A Landau-level droplet of six spin-polarized fermions at L = 51 with V₁, V₃ and V₅ repulsion: bounds from smaller clusters

Six spin-polarized fermions in the plane are restricted to one Landau level, with orbitals of angular momentum 0, 1, 2, … and total angular momentum L = 51, which leaves 2,432 states. A pair of relative angular momentum m (odd) has the energy V_m = 1 at m = 1, 0.5 at m = 3, 0.25 at m = 5 and 0 beyond. Bound the least interaction energy E.

Bounds are rounded outwards (lower ones down, upper ones up), the certificate's constant down, and the first term of each S(x) up. Gaps come from the printed numbers.

The energy is Σ V_m n_m, where n_m ≥ 0 is the mean number of pairs with that m, so conditions on the n_m bound it from below. The m of the 15 pairs sum to 6/2 times the part of L that isn't in the centre of mass, so Σ m n_m ≤ 6·51/2 = 153, a mean m ≤ 51/5. That allows n₇ = 15, so it gives only E ≥ 0.

The guiding-centre structure factor at wave number √x is a mean square. Averaged over directions, that says S(x) = 3 exp(x/2) + Σ n_m L_m(x) ≥ 0, with Laguerre's L_m. With the first term rounded up, that optimum has S(0.5) ≈ 3.86 + 15·(−0.518) ≈ −3.9. Imposing it at 19 points up to x = 5 gives 0.87, at n₁ ≈ 0.875, n₇ ≈ 10.74, n₂₁ ≈ 0.438 and n₂₃ ≈ 2.94 (rounded afterwards). The rounded certificate is V_m ≥ 0.5819 − 0.03306 m + 0.7126 L_m(0.4) + 0.04698 L_m(0.5) for m = 1, 3, …, 51, so E ≥ 15·0.5819 − 0.03306·153 − 0.7126·3.67 − 0.04698·3.86 ≥ 0.87.

Clusters give another bound. Let e_k(M) be the least energy of k particles with angular momentum M. Any k of the six have the same energy per pair as the whole, and a mean internal M ≤ 51(k − 1)/5, so the lower convex hull of e_k over all M ≤ 51 bounds that energy. Only M near the mean are listed, but the hull also takes in the others, bounded by diagonalization or by the hull for k − 1.
k = 3, mean M ≤ 102/5: for M = 16 to 25, e₃ ≥ 0.1751, 0.1751, 0.0368, 0.0368, 0.0368, 0, 0, 0, 0, 0. The hull rests on M = 18 and 21, so E ≥ (15/3)·[(1/5)·0.0368 + (4/5)·0] ≥ 0.03.
k = 4, mean M ≤ 153/5: for M = 26 to 35, e₄ ≥ 0.5164, 0.5164, 0.5011, 0.5011, 0.258, 0.258, 0.258, 0.258, 0.1046, 0.1046. The hull rests on M = 30 and 34, so E ≥ (15/6)·[(17/20)·0.258 + (3/20)·0.1046] ≥ 0.58.

From above, the best single configuration, in the orbitals 1, 8, 9, 10, 11, 12, has n₁, n₃, …, n₁₅ ≈ 1.19, 2.51, 1.29, 1.99, 1.81, 0.91, 0.77, 0.87 and, from all its unrounded n_m, E ≤ 2.77. Diagonalization gives 0.24, 1.92, 2.95, 3.03, 1.45, 0.65, 0.61, 0.79 and E ≤ 1.94, with one unit of L in the centre of mass.
bound | largest matrix | E ≥ | gap/1.94 | time
pairs | 1 | 0.00 | 100% | –
pairs and S(x) | 1 | 0.87 | 55% | 30 ms
k = 3 | 52 | 0.03 | 98% | 10 ms
k = 4 | 378 | 0.58 | 70% | 0.1 s

For L = 48 to 53, the best of these methods, rerun at each L (reaching k = 5, 4, 4, 4, 4 and 4, with clusters capped at 1,600 states), put E in [1.73, 2.36], [1.07, 2.21], [0.97, 1.94], [0.87, 1.94], [0.77, 1.89], [0.67, 1.89].